Borromean windows of AABC and its parts, in hollow wells

Particles move in the three-dimensional continuum at zero total momentum, with H = Σkᵢpᵢ² + gΣxᵢⱼ v(rᵢⱼ), p = −i∇ and v(r) = −r exp(−r). Here k = ħ²/2m is 1 for A, 1/2 for B and 1/10 for C, and x is 0 for AA, 1 for AB, 0.51 for AC and 0.2 for BC. Like particles are bosons. For AAB, AAC, ABC and AABC, numbered as written, bound the critical g above which H has negative spectrum. Which can be bound while none of their parts is?

Bounds are rounded outwards (lower ones down, upper ones up), which can only narrow a proved window. The table's ratios come from the printed bounds, and are also rounded outwards.

Counting nodes at zero energy shows that p² + gv first binds at g₀ ∈ [0.67668, 0.67669]. So a pair binds at g₀(kᵢ + kⱼ)/x, which is in [1.0150, 1.0151] for AB, [1.4595, 1.4596] for AC and [2.0300, 2.0301] for BC.
If the kinetic energy T is at least Σaᵢⱼpᵢⱼ², with each pᵢⱼ conjugate to rᵢⱼ, then H ≥ 0 for g ≤ g₀ min(a/x). The naive shares (kᵢ + kⱼ)/(number of bodies − 1) drop each pair's overall motion, and Hall and Post's (kᵢ + kⱼ)(mᵢ + mⱼ)/Σm do not. Better still, take a simplex with squared edges Dᵢⱼ, put (Dⱼₗ − Dᵢₗ)/2Dᵢⱼ of each spectator's pₗ into pᵢⱼ, match T whenever pᵢ = −pⱼ and the rest vanish, and tune D until a is nearly proportional to x. Shares and their equations are exact rationals, used unrounded, and decimals of a/x are rounded down. In the other direction, a trial state has negative energy above g = ⟨T⟩/⟨−Σxv⟩.

AAB. For AB, the naive a/x = 3/4 gives 0.5075, and Hall and Post's 9/8 gives 0.7612. Edges D₁₂ = 43 and D₁₃ = 26 give p₁₂ = (p₁ − p₂)/2 and p₁₃ = (p₁ − p₃)/2 − (17/52)p₂. Matching needs
a₁₂ + 1.3676 a₁₃ ≈ 2
(1/4) a₁₂ + 1.0300 a₁₃ ≈ 1.5
so T ≈ 0.01236 p₁₂² + 1.453 (p₁₃² + p₂₃²). Now a/x ≥ 1.453, and nothing binds up to 0.9832. A Gaussian with ⟨r²⟩ ≈ (53.8, 32.5) has ⟨T⟩ ≤ 0.2020 and ⟨Σxv⟩ ≤ −0.1390, so its energy is negative from g = 1.4533.

AAC. For AC, the naive a/x = 1.078 gives 0.7294, and Hall and Post's 1.977 gives 1.3377. Edges D₁₂ = 61 and D₁₃ = 32 give p₁₂ = (p₁ − p₂)/2 and p₁₃ = (p₁ − p₃)/2 − (29/64)p₂. Matching needs
a₁₂ + 1.8169 a₁₃ ≈ 2
(1/4) a₁₂ + 1.0022 a₁₃ ≈ 1.1
so T ≈ 0.01060 p₁₂² + 1.095 (p₁₃² + p₂₃²). Now a/x ≥ 2.146, and nothing binds up to 1.4521. A Gaussian with ⟨r²⟩ ≈ (62.0, 32.5) has ⟨T⟩ ≤ 0.1522 and ⟨Σxv⟩ ≤ −0.07091, so its energy is negative from g = 2.1464.

ABC. For AB, AC and BC, the naive a/x = (3/4, 1.078, 3/2) gives 0.5075, and Hall and Post's (9/26, 1.825, 36/13) gives only 0.2342. Edges D₁₂ = 50, D₁₃ = 51 and D₂₃ = 44 give p₁₂ = (p₁ − p₂)/2 − (7/100)p₃, p₁₃ = (p₁ − p₃)/2 − (1/17)p₂ and p₂₃ = (p₂ − p₃)/2 + (1/88)p₁. Matching needs
a₁₂ + 0.3123 a₁₃ + 0.2388 a₂₃ ≈ 1.5
0.3249 a₁₂ + a₁₃ + 0.2615 a₂₃ ≈ 1.1
0.1849 a₁₂ + 0.1946 a₁₃ + a₂₃ ≈ 0.6
so T ≈ 1.244 p₁₂² + 0.6312 p₁₃² + 0.2471 p₂₃². Now a/x ≥ (1.243, 1.237, 1.235), and nothing binds up to 0.8356. A Gaussian with ⟨r²⟩ ≈ (32.8, 33.4, 29.1) has ⟨T⟩ ≤ 0.1470 and ⟨Σxv⟩ ≤ −0.1187, so its energy is negative from g = 1.2385.

AABC. For AB, AC and BC, the naive a/x = (1/2, 0.7189, 1) gives 0.3383, and Hall and Post's (9/28, 1.694, 18/7) gives only 0.2175. Edges D₁₂ = 123, D₁₃ = 81, D₁₄ = 76 and D₃₄ = 52 give p₁₂ = (p₁ − p₂)/2, p₁₃ = (p₁ − p₃)/2 − (7/27)p₂ − (4/27)p₄, p₁₄ = (p₁ − p₄)/2 − (47/152)p₂ − (29/152)p₃ and p₃₄ = (p₃ − p₄)/2 − (5/104)(p₁ + p₂). Matching needs
a₁₂ + 1.1529 a₁₃ + 1.3096 a₁₄ ≈ 2
(1/4) a₁₂ + 1.0580 a₁₃ + 0.4912 a₁₄ + 0.3004 a₃₄ ≈ 1.5
(1/4) a₁₂ + 0.4324 a₁₃ + 1.0364 a₁₄ + 0.2042 a₃₄ ≈ 1.1
0.2476 a₁₃ + 0.1912 a₁₄ + a₃₄ ≈ 0.6
so T ≈ 0.006233 p₁₂² + 1.093 (p₁₃² + p₂₃²) + 0.5599 (p₁₄² + p₂₄²) + 0.2222 p₃₄². Now a/x ≥ (1.093, 1.097, 1.111), and nothing binds up to 0.7396. A Gaussian with ⟨r²⟩ ≈ (51.9, 34.2, 32.6, 22.9) has ⟨T⟩ ≤ 0.2434 and ⟨Σxv⟩ ≤ −0.2219, so its energy is negative from g = 1.0969.

Sums of correlated Gaussians (their number and time in brackets) give upper bounds. A cluster also has negative spectrum once any part of it does, which gives the better upper bound 1.0151 for AAB (from AB) and 1.4596 for AAC (from AC). The last column is the critical g relative to the g at which one of the cluster's pairs first binds, so it is at most 1.
cluster | critical g ≥ | ≤, small basis | ≤, large basis | ratio
AAB | 0.9832 | 1.0168 (8, 0.1 s) | 1.0155 (32, 1.0 s) | [0.968, 1.000]
AAC | 1.4521 | 1.4621 (8, 0.1 s) | 1.4603 (32, 0.8 s) | [0.994, 1.000]
ABC | 0.8356 | 0.9994 (8, 0.1 s) | 0.9871 (32, 0.6 s) | [0.823, 0.973]
AABC | 0.7396 | 0.9083 (10, 0.4 s) | 0.9019 (48, 6.3 s) | [0.728, 0.889]
For AAB no window below the pair's 1.0150 is proved. For AAC no window below the pair's 1.4595 is proved. ABC is bound with no bound part for 0.9871 < g ≤ 1.0150. AABC has negative spectrum before any pair does, but ABC is only excluded up to 0.8356, so which of them binds first is undecided.